Ising model on the strained honeycomb lattice, with J₁, J₂, J₃ and Y

The infinite strained honeycomb lattice has sites (0,0), (0,2), repeated with periods (1,3) and (−1,3), with metric R² = 4x² + y². Each site has a spin σ = ±1, and H = Σ J σᵢσⱼ + Σ Y σᵢσⱼσₖσₗ, counting each pair once, with couplings labelled by symmetry class. Y acts on every image of the 4-site cluster (−1,−1), (1,−1), (0,0), (0,2) (1 per site).

class | R² | example | pairs per site
1 | 4 | (0,0) to (0,2) | 1/2
2 | 5 | (1,−1) to (0,0) | 1
3 | 13 | (0,0) to (1,3) | 2

Bound the ground-state energy per site, E₀, for (J₁, J₂, J₃, Y) = (4, −1, −1, −1), (−5, −1, 1, 1) and (5, −2, −2, −1).

With spatial averages C = ⟨σᵢσⱼ⟩ and U = ⟨σᵢσⱼσₖσₗ⟩, the energy per site is E = (1/2)J₁C₁ + J₂C₂ + 2J₃C₃ + YU. An inequality that holds in every state of a small cluster can be averaged over all the cluster's symmetry images. That makes it a linear constraint on these moments in any configuration, periodic or not. Below, a, b, c, … are the values on a cluster's sites, in order, and brackets give the classes of their pairs. Each step adds a constraint that the last optimum violates, and minimizes E again. The steps were picked from a wider search, with the final certificate known.

For (4, −1, −1, −1), E = 2C₁ − C₂ − 2C₃ − U. Term by term, E ≥ −6 at the moments (C₁, C₂, C₃, U) = (−1, 1, 1, 1).
On the triangle a (1,−1), b (0,0), c (0,2) [bc in class 1; ab in 2; ac in 3], ⟨(b+c−a)²⟩ = 3 + 2C₁ − 2C₂ − 2C₃ ≥ 1, as the sum is odd, so L₁ = 1 + C₁ − C₂ − C₃ ≥ 0. It was −2 at the last optimum; now linear programming gives E ≥ −4 at (−1, −1, 1, 1).
On the 4-site cluster a (−1,−1), b (1,−1), c (0,0), d (0,2), add these lines, whose means follow the arrows:
  ac + bc → 2C₂
  −(ad + bd) → −2C₃
  −2abcd → −2U
Over 2⁴ states the least sum is −2, so L₂ = 1 + C₂ − C₃ − U ≥ 0. It was −2; now E ≥ −3 at (−1, 0, 0, 1).
The certificate is E + 3 = (3/2)L₁ + (1/2)L₂ + (1/2)(1 + C₁) + (1/2)(1 − U), in which no term is negative. From above, a search of periodic cells suggests σ = −1 only where x + y ≡ 0 mod 4 (4-site cell). Per cell 2 of 2, 2 of 4 and 4 of 8 pairs are antiparallel, which matches the optimum, so E₀ = −3.
Relative to the ordering energy (a uniformly random configuration’s energy minus this one’s), 3, the gap went 100%, 33%, 0, and dropping one constraint reopens it to 100% (L₁) or 33% (L₂). For general couplings the multipliers are (−J₂ − 2J₃)/2 on L₁, (J₂ − 2J₃)/2 on L₂, (J₁ + J₂ + 2J₃)/2 on (1 + C₁) and (2J₃ − J₂ − 2Y)/2 on (1 − U). Varying J₂ alone, the proof holds for −2 ≤ J₂ ≤ 0. Below −2 the structure is beaten by σ = +1 everywhere, with moments (1, 1, 1, 1). Above 0 it is beaten by σ = −1 only where y ≡ 0 mod 3 (2-site cell), with moments (−1, −1, 1, −1).

For (−5, −1, 1, 1), E = −(5/2)C₁ − C₂ + 2C₃ + U. With L₁ and L₂, E ≥ −13/2 at (1, 1, −1, −1).
On the sites of L₁, (a−b+c)² ≥ 1 gives L₃ = 1 − C₁ − C₂ + C₃ ≥ 0. It was −2; now E ≥ −9/2 at (1, −1, −1, −1).
On the sites of L₂, add:
  ac + bc → 2C₂
  ad + bd → 2C₃
  2abcd → 2U
Over 2⁴ states the least sum is −2, so L₄ = 1 + C₂ + C₃ + U ≥ 0. It was −2; now E ≥ −7/2 at (1, 0, 0, −1).
The certificate is E + 7/2 = (3/2)L₃ + (1/2)L₄ + (1 − C₁) + (1/2)(1 + U). Take σ = −1 only where 3x − y ≡ 0, 10 mod 12 (4-site cell). Per cell 0 of 2, 2 of 4 and 4 of 8 pairs are antiparallel, which matches the optimum, so E₀ = −7/2.
Relative to the ordering energy, 7/2, the gap went 86%, 29%, 0, and dropping one constraint reopens it to 86% (L₃) or 29% (L₄). For general couplings the multipliers are (2J₃ − J₂)/2 on L₃, (J₂ + 2J₃)/2 on L₄, (J₂ − J₁ − 2J₃)/2 on (1 − C₁) and (2Y − J₂ − 2J₃)/2 on (1 + U). Varying J₃ alone, the proof holds for 1/2 ≤ J₃ ≤ 3/2. Above 3/2 the structure is beaten by σ = −1 only where x ≡ 0 mod 2 (4-site cell), with moments (1, −1, −1, 1).

For (5, −2, −2, −1), E = (5/2)C₁ − 2C₂ − 4C₃ − U. With L₁ to L₄, E ≥ −9/2 at (1, 1, 1, 1).
The certificate is E + 9/2 = (5/2)L₁ + (1/2)L₂ + (1 − C₃) + (1/2)(1 − U). Take σ = +1 everywhere. Per cell 0 of 1, 0 of 2 and 0 of 4 pairs are antiparallel, which matches the optimum, so E₀ = −9/2.
Relative to the ordering energy, 9/2, dropping one constraint reopens the gap to 111% (L₁) or 22% (L₂). As C₁ = 1 + L₁ + L₂ − 2(1 − C₃) − (1 − U), and C₁ ≤ 1 always, any configuration within ε of E₀ has 1 − 2ε ≤ C₁ ≤ 1.

The searches whose results were kept took 0.4 s.